BH₆¹⁰⁺ as a centred hexagon, lowest π state: a lower bound from the local energy of a combination of Slater functions

An electron moves around these fixed nuclei, with positions (x, y, z) in bohr:
  1: charge 5 at (0, 0, 0)
  2: charge 1 at (0.7, 0, 0)
  3: charge 1 at (0.35, 0.606, 0)
  4: charge 1 at (−0.35, 0.606, 0)
  5: charge 1 at (−0.7, 0, 0)
  6: charge 1 at (−0.35, −0.606, 0)
  7: charge 1 at (0.35, −0.606, 0)
E is the lowest level that is odd in z. In atomic units, without the constant repulsion between the nuclei, H = −∇²/2 + V, where V is the sum over the nuclei of −(charge)/(distance from the nucleus). The lowest such state is χ = z times a positive function, as it has no nodes beyond those that its symmetry forces. Since ∇²χ = 0, ∇²(χf) = χΔf, where Δf = ∇²f + 2∇χ·∇f/χ.
A variational calculation with many Gaussians gives E ≈ −9.452 (computed). The task is to prove a lower bound without a basis set.

Terms that are alike share a coefficient, and are written as sums:
  Σ is over all the nuclei
  Σ_A is over nucleus 1
  Σ_B is over nuclei 2, 3, 4, 5, 6 and 7
  Σ_K is over the pairs (1, 2), (1, 3), (1, 4), (1, 5), (1, 6) and (1, 7), 0.70 apart
  Σ_L is over the pairs (2, 3), (2, 7), (3, 4), (4, 5), (5, 6) and (6, 7), 0.70 apart
  Σ_T is over the triples (1, 2, 3), (1, 2, 7), (1, 3, 4), (1, 4, 5), (1, 5, 6) and (1, 6, 7)
Inside a sum, a, b and d are the electron's distances from the first, second and third nucleus. So |∇a| = 1 and Δa = 4/a, and c = ∇a·∇b is the cosine of the angle between the directions to the two nuclei. Also r² = x² + y² + z².

For a positive function P, which may have cusps but no kink across a surface, the local energy of φ = χP is
  W = Hφ/φ = V − ΔP/(2P).
For any state ψ of this symmetry, integration by parts gives ⟨ψ|H − W|ψ⟩ = ∫|∇ψ − ψ∇φ/φ|²/2 ≥ 0, so E ≥ inf W (Barta's inequality). If P is a linear combination of fixed functions, W ≥ a given bound is one linear constraint on the coefficients for each point, so the best bound comes from linear programs, and needs no integrals. Only a few constraints are active. Adding a multiple of f to P changes W at the rate ((V − W)f − Δf/2)/P. The sum of these rates, weighted by the active constraints' Lagrange multipliers, is the rate at which the best bound starts to change, so it gives the coefficient's sign. The exception is an f that outgrows P far away, as a negative coefficient would then make P negative. Limits are for ε → 0⁺. Where W diverges, the constraint is that its leading coefficient is not negative, and the rates are those of that coefficient. The rates use the printed coefficients. Multipliers and optimized values are only computed. The multipliers add up to 1, apart from those where W diverges, and negligible ones are left out. “Proved” means that P > 0 and W ≥ the bound were verified for all configurations by interval arithmetic on boxes, with 1/r as a coordinate far away, and with each pole bounded through its coefficient. Proved bounds are rounded down, and the gaps and their percentages come from the bounds and E as printed.

Far away, W tends to −k²/2 if P falls off as exp(−kr), so the bound can only approach E if k ≤ √(−2E) ≈ 4.35. Start with equal orbitals on all the nuclei, P = Σ(exp(−3.8a)). At a nucleus, W has a pole with coefficient 7.6/P minus the charge. For one nucleus of each kind:
  nucleus 1: P ≈ 1.420, coefficient 0.352
  nucleus 2: P ≈ 1.235, coefficient 5.154
No pole is negative, and E ≥ −15.8 is proved, which leaves a gap of 6.3 to the computed E. W is lowest at (0.15, 0.09, 0), 0.17 from nucleus 1, which is constraint (1).

Each new term comes from a scan of simple ones, with exponents and constants sized from the variational calculation. Every candidate in turn is added, with all the coefficients roughly optimized, and is set aside if that fails or makes them very large. One of the rest is picked by how close its bound comes to the computed E, with a penalty for a long formula. The other candidates shown are sampled afterwards, favouring those that gain, but leaving out any that beat it or nearly tie. Pairs of the candidates shown are tried too, though some may be skipped. A pair is kept only if it looks clearly better than those tried that include the term picked and have no tiny coefficient. The search also tries dropping a term that it added earlier. These tries are reported only when they are adopted.

Round 1. About 70 candidates are tried for a term βf, including these:
  f = Σ_B(exp(−3.8a)/(2 + a)), Δf = Σ_B((−15.2/(a(2 + a)) + 14.44/(2 + a) − 4/(a(2 + a)²) + 7.6/(2 + a)² + 2/(2 + a)³) exp(−3.8a)).
  f = Σ_K(exp(−3.04a − 0.76b)), Δf = Σ_K((−12.16/a − 3.04/b + 0.5776(17 + 8c)) exp(−3.04a − 0.76b)).
  f = Σ_L(exp(−0.76a − 3.04b) + exp(−3.04a − 0.76b)), Δf = Σ_L((−3.04/a − 12.16/b + 0.5776(17 + 8c)) exp(−0.76a − 3.04b) + (−12.16/a − 3.04/b + 0.5776(17 + 8c)) exp(−3.04a − 0.76b)).
  f = Σ_T((a + b + d) exp(−1.3a − 1.3b − 1.3d)).
  f = z² exp(−6√(0.3 + r²)), Δf = (6 + 36r²z²/(0.3 + r²) + 6r²z²/((0.3 + r²)√(0.3 + r²)) − 54z²/√(0.3 + r²)) exp(−6√(0.3 + r²)).
  f = Σ_K(exp(−1.9a − 3.8b)), Δf = Σ_K((−7.6/a − 15.2/b + 3.61(5 + 4c)) exp(−1.9a − 3.8b)).
With all the coefficients optimized again:
  f | rate at (1) | best β | bound
  Σ_B(exp(−3.8a)/(2 + a)) | −3.0 | −1.7 | −11.7
  Σ_K(exp(−3.04a − 0.76b)) | 22 | 4.8 | −10.0
  Σ_L(exp(−0.76a − 3.04b) + exp(−3.04a − 0.76b)) | −14 | −0.38 | −12.4
  Σ_T((a + b + d) exp(−1.3a − 1.3b − 1.3d)) | −13 | −0.10 | −14.6
  z² exp(−6√(0.3 + r²)) | −0.099 | −15 | −14.2
  Σ_K(exp(−1.9a − 3.8b)) | 1.5 | 0.54 | −15.3
Keep Σ_K(exp(−3.04a − 0.76b)), so that P = Σ(exp(−3.8a)) + β Σ_K(exp(−3.04a − 0.76b)).
With β = 5, E ≥ −10 is proved, which leaves a gap of 0.55.
At the optimum, the active constraint is:
  (1) (0.4, 0.2, 0.3), 0.47 from nucleus 2: multiplier 1

Round 2. About 70 candidates are tried for a term γf, including these:
  f = Σ_A(exp(−3.8a)/(2 + a)), Δf = Σ_A((−15.2/(a(2 + a)) + 14.44/(2 + a) − 4/(a(2 + a)²) + 7.6/(2 + a)² + 2/(2 + a)³) exp(−3.8a)).
  f = Σ_L(b² exp(−3.8a) + a² exp(−3.8b)), Δf = Σ_L((10 − 15.2b²/a + 14.44b² − 15.2bc) exp(−3.8a) + (10 − 15.2a²/b + 14.44a² − 15.2ac) exp(−3.8b)). It outgrows P far away, so γ ≥ 0.
  f = Σ_A(exp(−3.8a)), Δf = Σ_A((14.44 − 15.2/a) exp(−3.8a)).
  f = Σ_L((a² − b²) exp(−6a) + (b² − a²) exp(−6b)), Δf = Σ_L((−48a + 24b²/a + 36a² − 36b² + 24bc) exp(−6a) + (24a²/b − 48b − 36a² + 24ac + 36b²) exp(−6b)).
With all the coefficients optimized again:
  f | rate at (1) | best γ | bound
  Σ_A(exp(−3.8a)/(2 + a)) | −0.0099 | −17 | −9.81
  Σ_L(b² exp(−3.8a) + a² exp(−3.8b)) | −0.72 | no gain (meaning under about 1% of what is left to gain)
  Σ_A(exp(−3.8a)) | −0.018 | −19 | −9.73
  Σ_L((a² − b²) exp(−6a) + (b² − a²) exp(−6b)) | 0.19 | 0.51 | −9.90
Keep Σ_A(exp(−3.8a)), so that P = Σ(exp(−3.8a)) + β Σ_K(exp(−3.04a − 0.76b)) + γ Σ_A(exp(−3.8a)).
With γ = −20 and β = 13.6, E ≥ −9.73 is proved, which leaves a gap of 0.28.
At the optimum, the active constraints are:
  (1) (0, 0.5, 0.4), 0.54 from nuclei 3 and 4: multiplier 1
  (2) (ε, 0, 0), on nucleus 1: the coefficient of 1/ε in W, multiplier 0.2

Round 3. About 70 candidates are tried for a term δf, including these:
  f = Σ_K((b − a) exp(−3.8b)), Δf = Σ_K((−4/a + 4/b − 15.2(b − a)/b + 7.6(c − 1) + 14.44(b − a)) exp(−3.8b)).
  f = Σ_A(exp(−6a)), Δf = Σ_A((36 − 24/a) exp(−6a)).
  f = Σ_A(exp(−10a)), Δf = Σ_A((100 − 40/a) exp(−10a)).
  f = Σ_B(a³ exp(−3.8a)), Δf = Σ_B((18a − 38a² + 14.44a³) exp(−3.8a)). It outgrows P far away, so δ ≥ 0.
  f = Σ_K(b exp(−3.8a)), Δf = Σ_K((4/b − 15.2b/a + 14.44b − 7.6c) exp(−3.8a)). It outgrows P far away, so δ ≥ 0.
With all the coefficients optimized again:
  f | rates at (1), (2) | weighted sum | best δ | bound
  Σ_K((b − a) exp(−3.8b)) | 0.11, −0.022 | 0.11 | 0.65 | −9.659
  Σ_A(exp(−6a)) | −0.022, 0.24 | 0.026 | 3.6 | −9.679
  Σ_A(exp(−10a)) | −0.0086, 0.51 | 0.093 | 1.7 | −9.651
  Σ_B(a³ exp(−3.8a)) | −0.12, −0.025 | −0.13 | no gain
  Σ_K(b exp(−3.8a)) | −0.098, 0.37 | −0.024 | no gain
Keep Σ_A(exp(−10a)), so that P = Σ(exp(−3.8a)) + β Σ_K(exp(−3.04a − 0.76b)) + γ Σ_A(exp(−3.8a)) + δ Σ_A(exp(−10a)).
With δ = 2, γ = −49 and β = 26.1, E ≥ −9.652 is proved, which leaves a gap of 0.20.

So far, P = Σ(exp(−3.8a)) + 26.1 Σ_K(exp(−3.04a − 0.76b)) − 49 Σ_A(exp(−3.8a)) + 2 Σ_A(exp(−10a))
gives E ≥ −9.652. The gap is 2.1% of the binding energy, −E.

The search went further, and tried other values of k. Those steps are left out, as each gained little or was not proved, but they did lead to a better bound. The best one proved is E ≥ −9.625, which leaves a gap of 0.17, and comes from
  P = Σ(exp(−3.8a)) + 14.02 Σ_K(exp(−3.04a − 0.76b)) − 24 Σ_A(exp(−3.8a)) + Σ_A(exp(−10a)) + 300 exp(−6√(1 + r²)).